Is there a gap in a qutrit chain with the moves 01 ↔ 20, 11 ↔ 21 and 12 ↔ 22?

Each site of an infinite chain has the states |0⟩, |1⟩, |2⟩, and H = Σhᵢ, where hᵢ acts on 2 consecutive sites as P₁ + P₂ + P₃ + 2P₄, with orthogonal projectors on
P₁: |01⟩ + 2|20⟩
P₂: 3|11⟩ − |21⟩
P₃: |12⟩ + |22⟩
P₄: |02⟩
Bound Δ, the infimum of the positive spectrum over all finite defects and domain walls between zero-energy states.

All bounds are rounded outwards (lower ones down, upper ones up). The percentage width comes from the printed bounds, as does the percentage after “at least”, which is rounded down.

The moves conserve the count N(1) + N(2). Up to period 3, the repeating pattern on which no term acts is 0.

Upper bounds. H maps a finite defect in such patterns only to other shapes and positions of it, and any positive level among these is at least Δ. A search of hundreds of defects for low levels gave these examples:
- …000 102 000…, …000 2002 000…, …000 1001 000… and …000 20001 000… form a closed class, which stays in place. On it 5H = [[15,2,2,0], [2,28,0,2], [2,0,2,2], [0,2,2,15]]. Here the lowest level is (15 − √185)/5 ≤ 0.2798.
- …000 1 000… and …000 2 000… form a closed class, which stays in place. On it 5H = [[1,2], [2,14]]. Here the lowest level is (15 − √185)/10 ≤ 0.139853.

On 3 sites, h₁+h₂ splits the strings on which it acts into connected classes:
001 020: [[1,2], [2,14]]/5, characteristic polynomial 5x² − 15x + 2, eigenvalues (15 − √185)/10, (15 + √185)/10
002 (and 1 more with this spectrum): 2
010 200 (and 1 more with this spectrum): [[1,2], [2,4]]/5, eigenvalues 0, 1
011 021 101 120 201 220: [[11,−3,0,0,4,0], [−3,21,0,0,0,0], [0,0,2,4,0,0], [0,0,4,13,0,5], [4,0,0,0,10,4], [0,0,0,5,4,13]]/10, characteristic polynomial 1250x⁶ − 8750x⁵ + 23325x⁴ − 29375x³ + 17425x² − 4035x + 144, eigenvalues 0.0432, 0.473, 0.944, 1.40, …
012 022 202: [[7,5,4], [5,25,0], [4,0,28]]/10, characteristic polynomial 10x³ − 60x² + 103x − 38, eigenvalues 0.505, 2.59, 2.90
111 121 211 221: [[18,−3,−3,0], [−3,6,0,5], [−3,0,10,−3], [0,5,−3,6]]/10, characteristic polynomial 125x⁴ − 500x³ + 625x² − 250x + 9, eigenvalues 0.0398, 0.721, 1.28, 1.96
112 122 212 222: [[14,5,−3,0], [5,10,0,5], [−3,0,6,5], [0,5,5,10]]/10, characteristic polynomial 5x⁴ − 20x³ + 25x² − 10x + 1, eigenvalues 0.149, 0.474, 1.53, 1.85

Lower bounds. Let εₘ be the least nonzero level of m consecutive terms with open ends. Terms more than 1 apart commute, so their products are ≥ 0, and ‖h‖ ≤ 2. Squaring the block and adding its translates, as Knabe did, then gives Δ ≥ (mεₘ − 2)/(m − 1), which no length below makes positive. More flexibly, a semidefinite program makes Σᵢⱼhᵢhⱼ/(m − |i − j|) − γΣhᵢ/m + Y⊗1 − 1⊗Y ≥ 0 on the block, where Y acts on the excited states of m − 1 terms, within each class of strings that they connect. Over all translates Y cancels and only distant products are missing, so H² ≥ γH and Δ ≥ γ.
m | largest matrix | εₘ ≥ | in the class of | unknowns in Y | γ | seconds
2 | 6 | 0.0398 | 111 | 4 | fails (≈ −0.91) | 0.02
3 | 16 | 0.0398 | 1110 | 54 | 0.0922 | 0.07
4 | 40 | 0.0398 | 11100 | 355 | 0.139852 | 0.2
5 | 104 | 0.0398 | 111000 | – | not run | 0.05
6 | 304 | 0.0398 | 1110000 | – | not run | 0.2

What mattered at m = 4. Each version of that inequality is limited by a worst block state (uncertified), whose products at distance 0, 1, … add up to about the best γ, in units of its energy. With Y = 0 it has 50, 50, ≈0, ≈0% of its energy on successive terms, whereas Y forces equal shares.
version | % of its energy in the leading parts of h | products by distance | γ
Y = 0 | P₂: 99, P₃: 1 | 1.000, −1.280, ≈0, ≈0 | none
no products beyond distance 1 | P₃: 41, P₁: 35, P₄: 24, the rest: <1 | 1.244, −1.358 | none
full | P₁: 68, P₄: 32 | 1.316, −1.176, ≈0, ≈0 | 0.139852

So 0.139852 ≤ Δ ≤ 0.139853, a width of under 0.001% of the upper bound. The level ε₆ ≤ 0.0399, with 50, 50, ≈0, ≈0, ≈0, ≈0% of its energy on successive terms, lies at least 71% below Δ: the ends put it inside the bulk gap.